A one-dimensional cluster A₂B₂ with contact forces

The real line holds two bosons A of mass 2 and two bosons B of mass 3. H = Σpᵢ²/2mᵢ + Σgᵢⱼδ(xᵢ − xⱼ) over six pairs (ħ = 1), where g(AA) = −1, g(AB) = −4 and g(BB) = 0. Is A₂B₂ stable, and where is the bottom E of its spectrum?

Decimal bounds, including those on the margin of stability, are rounded outwards (lower ones down, upper ones up). Percentages come from the printed bounds.

A pair of reduced mass μ has the cusp exp(−κ|x|), with κ = −μg: κ(AA) = 1 × 1 = 1, κ(AB) = 4 × 6/5 = 24/5 and κ(BB) = 0 × 3/2 = 0. So A₂ is bound at −½ × 1 × 1 = −1/2 and AB is bound at −½ × 24/5 × 4 = −48/5.

Hall–Post: the internal kinetic energy is the sum of the pairs' relative ones with weights (mᵢ + mⱼ)/10, and each weight divides that pair's energy. That gives E ≥ −(1/2)/(2/5) − 4 × (48/5)/(1/2) = −1561/20 = −78.0500.

Barta: E is at least the least Hψ/ψ of any positive ψ. The product ψ of the six cusps cancels every δ, and decays in each gap at the rate a = Σκ of the pairs spanning it. With vᵢ = −∂ᵢ ln ψ/mᵢ, the four orderings up to reflection have
ordering | a | v | Hψ/ψ = −Σ½mv² | probability
AABB | 53/5, 96/5, 48/5 | −53/10, −43/10, 16/5, 16/5 | −2809/100 − 1849/100 − 384/25 − 384/25 = −773/10 | 0.2159
ABAB | 53/5, 53/5, 48/5 | −53/10, 0, 1/2, 16/5 | −2809/100 − 1/4 − 384/25 = −437/10 | 0.3911
ABBA | 53/5, 53/5, 53/5 | −53/10, 0, 0, 53/10 | −2809/100 − 2809/100 = −2809/50 | 0.1771
BAAB | 48/5, 53/5, 48/5 | −16/5, −1/2, 1/2, 16/5 | −384/25 − 1/4 − 1/4 − 384/25 = −1561/50 | 0.2159
The least value, in AABB, proves E ≥ −773/10 = −77.3000. The probabilities go as 1/Πa, halved for ABBA and BAAB with no separate mirror image, and averaging with their unrounded values gives E ≤ −656617/13010 ≤ −50.4701.

The v need not be a gradient. Squaring ∂ᵢ + mᵢvᵢ proves E ≥ −max Σ½mv² whenever the separation speeds of two neighbours, before and after their exchange, add up to at least −2g: 2 for AA, 8 for AB and 0 for BB. The optimum rounds to this, with v reversed and negated in mirror images.
ordering | v | Σ½mv²
AABB | −4.45, −3.45, 2.63, 2.63 | 52.4557
ABAB | −5.3, −0.96, 0.96, 3.84 | 52.5124
ABBA | −5.12, 0, 0, 5.12 | 52.4288
BAAB | −4.16, −0.5, 0.5, 4.16 | 52.4168
In ABAB, for instance, AB has 4.34 + 3.66 = 8 with BAAB, BA has 1.92 + 6.08 = 8 with AABB and AB has 2.88 + 5.12 = 8 with ABBA. Hence E ≥ −52.5124.

For an upper bound, let the rate in a gap depend freely on the two groups that it separates: a = 10.3 for A–AB₂, 10.6 for B–A₂B, 17.7 for A₂–B₂ and 11.9 for AB–AB.
ordering | probability, rounded to sum to 1 | v | Σ½mv² | contacts Σga
AABB | 0.2515 | −5.15, −3.7, 71/30, 53/15 | 67.34 | −10.3 − 70.8 = −81.1
ABAB | 0.3742 | −5.15, −8/15, 0.65, 53/15 | 46.10 | −41.2 − 47.6 − 42.4 = −131.2
ABBA | 0.1925 | −5.15, −8/15, 8/15, 5.15 | 53.90 | −41.2 − 41.2 = −82.4
BAAB | 0.1818 | −53/15, −0.65, 0.65, 53/15 | 38.30 | −42.4 − 11.9 − 42.4 = −96.7
The unrounded entries give E ≤ −51.4053, and sums of 3, 8 and 24 such functions, with identical particles told apart and then symmetrized, give −51.5880, −51.7684 and −51.8048 (1.4 s).

Against E ≤ −51.8048, relative gaps are 51% for Hall–Post, 49% for Barta and 1.3% for the unrounded v, whose bound is −52.4645 (10 ms). Uncertified, the optimum's multipliers (and the trial state) give probability 0.352 (0.375) to ABAB, 0.300 (0.270) to AABB and 0.198 (0.189) to ABBA, the trial state's three likeliest orderings, while ⟨δ⟩ is 4.68 (4.71) for AA, 6.27 (6.19) for AB and 4.40 (4.77) for BB.

The same bound on the fragments gives thresholds of at least −22.9221 for B + A₂B, at least −21.3334 for A + AB₂, −96/5 for AB + AB and −1/2 for A₂ + B₂. So A₂B₂ is stable, by at least 28.8827, or about 56% of |E|.